One electron on the bare nuclei of C₅H₆N₂S (SMILES CSc1ncccn1)

The 14 nuclei of C₅H₆N₂S are fixed by this idealized Z-matrix, in bohr and degrees:
C1
S2 C1 3.4
C3 S2 3.35 C1 100
N4 C3 2.55 S2 119 C1 0
C5 N4 2.55 C3 116 S2 180
C6 C5 2.6 N4 124 C3 0
C7 C6 2.6 C5 115 N4 0
N8 C7 2.55 C6 123 C5 0
H9 C1 2.05 S2 111 C3 −60
H10 C1 2.05 S2 109 C3 180
H11 C1 2.05 S2 111 C3 60
H12 C5 2.05 N4 115 C3 180
H13 C6 2.05 C5 122 N4 180
H14 C7 2.05 C6 121 C5 180
One nonrelativistic electron in ℝ³ has H = −½Δ − Σ Zᵢ/rᵢ in atomic units. We enclose the deepest levels of this ion, C₅H₆N₂S⁶⁵⁺.

Bounds are rounded outwards (lower ones down, upper ones up). Percentages come from the printed numbers.

Near a nucleus Z, the other 13 attract by Φ + U₁ + U₂ + …, where the multipole Uₗ has the angular mean square (Mₗrˡ)²/(2l+1), so M₁ is the field. Its 1s level should be near e = −Z²/2 − Φ. Distances are shown rounded, but all sums use them unrounded.
S2: Φ = 6/3.4 + 6/3.35 + 7/5.10 + 6/7.43 + 6/8.47 + 6/7.38 + 7/5.000 + 2×1/4.56 + 1/4.51 + 1/8.99 + 1/10.5 + 1/8.91 ≈ 9.636, so e ≈ −137.636. The fields, 0.53 from C3, 0.52 from C1, 0.28 from N8, 0.27 from N4 and 9 more, combine to M₁ = 1.39; M₂ = 0.264 and M₃ = 0.086.

Cutting space into disjoint balls and their exterior, with Neumann conditions, lowers every level. For a nucleus alone in a ball of radius d, the slopes of hydrogen's regular s and p solutions at Zd give floors, in units of Z²: S (d = 0.9) has its first two levels above −0.501×256 and −0.127×256; N (d = 0.7) has no level under −0.508×49; C (d = 0.7) has no level under −0.522×36; H (d = 0.6) has no level under −2.557. In S2's ball the others attract by at most Σ Z/(distance − 0.9) ≈ 6/2.5 + 6/2.45 + 7/4.20 + 6/6.53 + 6/7.57 + 6/6.48 + 7/4.10 + 2×1/3.66 + 1/3.61 + 1/8.09 + 1/9.62 + 1/8.01, which rounds up to 12.1. The exterior's potential is harmonic, so it is lowest on some ball's surface. For each ball, here are that attraction, the floors under its first two levels, and the floor under the potential on its surface.
ball | others | first | second | surface
C1 | 14.6 | −33.4 | – | −23.2
S2 | 12.1 | −140.4 | −44.7 | −29.9
C3 | 20.9 | −39.7 | – | −29.5
N4 | 17.5 | −42.4 | – | −27.5
C5 | 16.7 | −35.5 | – | −25.3
C6 | 15.8 | −34.6 | – | −24.4
C7 | 16.5 | −35.3 | – | −25.1
N8 | 17.0 | −41.9 | – | −27.0
H9 (the worst H) | 15.2 | −17.8 | – | −16.9
So at most one level lies under ρ = −44.7, set by S2's second level, and the ground energy is at least −140.4, against −2178 for the united atom. The balls tried give no ρ a full hartree above the 1s levels of C and N, so those aren't enclosed.

With that count, Temple's lower bound lies about σ²/(−44.7 − e) under the energy of a trial function with variance σ². A plain 1s has σ² ≈ M₁²/Z² + 9M₂²/2Z⁴ + 45M₃²/Z⁶. The factor 1 + Σ Uₗ(1/(lZ²) + r/((l+1)Z)), over l ≤ L, cancels those multipoles and gains about 9M₁²/4Z⁴ + 15M₂²/2Z⁶ + 525M₃²/8Z⁸.
S2: σ² ≈ 1.39²/256 + 0.264²/14564 + 0.086²/372827 ≈ 0.0076, and with every remainder bounded it is at most 0.0076, costing 0.0076/92.9 = 8.2×10⁻⁵. Polarizing gains 6.6×10⁻⁵ + 3.1×10⁻⁸ + 1.1×10⁻¹⁰, and leaves σ² ≤ 5.1×10⁻⁶, 5.3×10⁻⁸, 3.2×10⁻⁸ for L = 1, 2, 3.

Temple's and Ritz's bounds take 0.1 s of interval arithmetic. The table has the level's enclosure without polarization, its widths before rounding as L grows, and the best enclosure.
level | near | L=0 | widths at L=1, 2, 3 | best | width/Φ
1 | S2 | [−137.636040, −137.635958] | 5×10⁻⁸, 5×10⁻¹⁰, 3×10⁻¹⁰ | [−137.636024608, −137.636024607] | 1×10⁻⁸%

To more digits S2's e is in [−137.6359586, −137.6359585], so level 1 lies between 6.60×10⁻⁵ and 6.62×10⁻⁵ below it. The balls' −140.4 was 2.0% too low.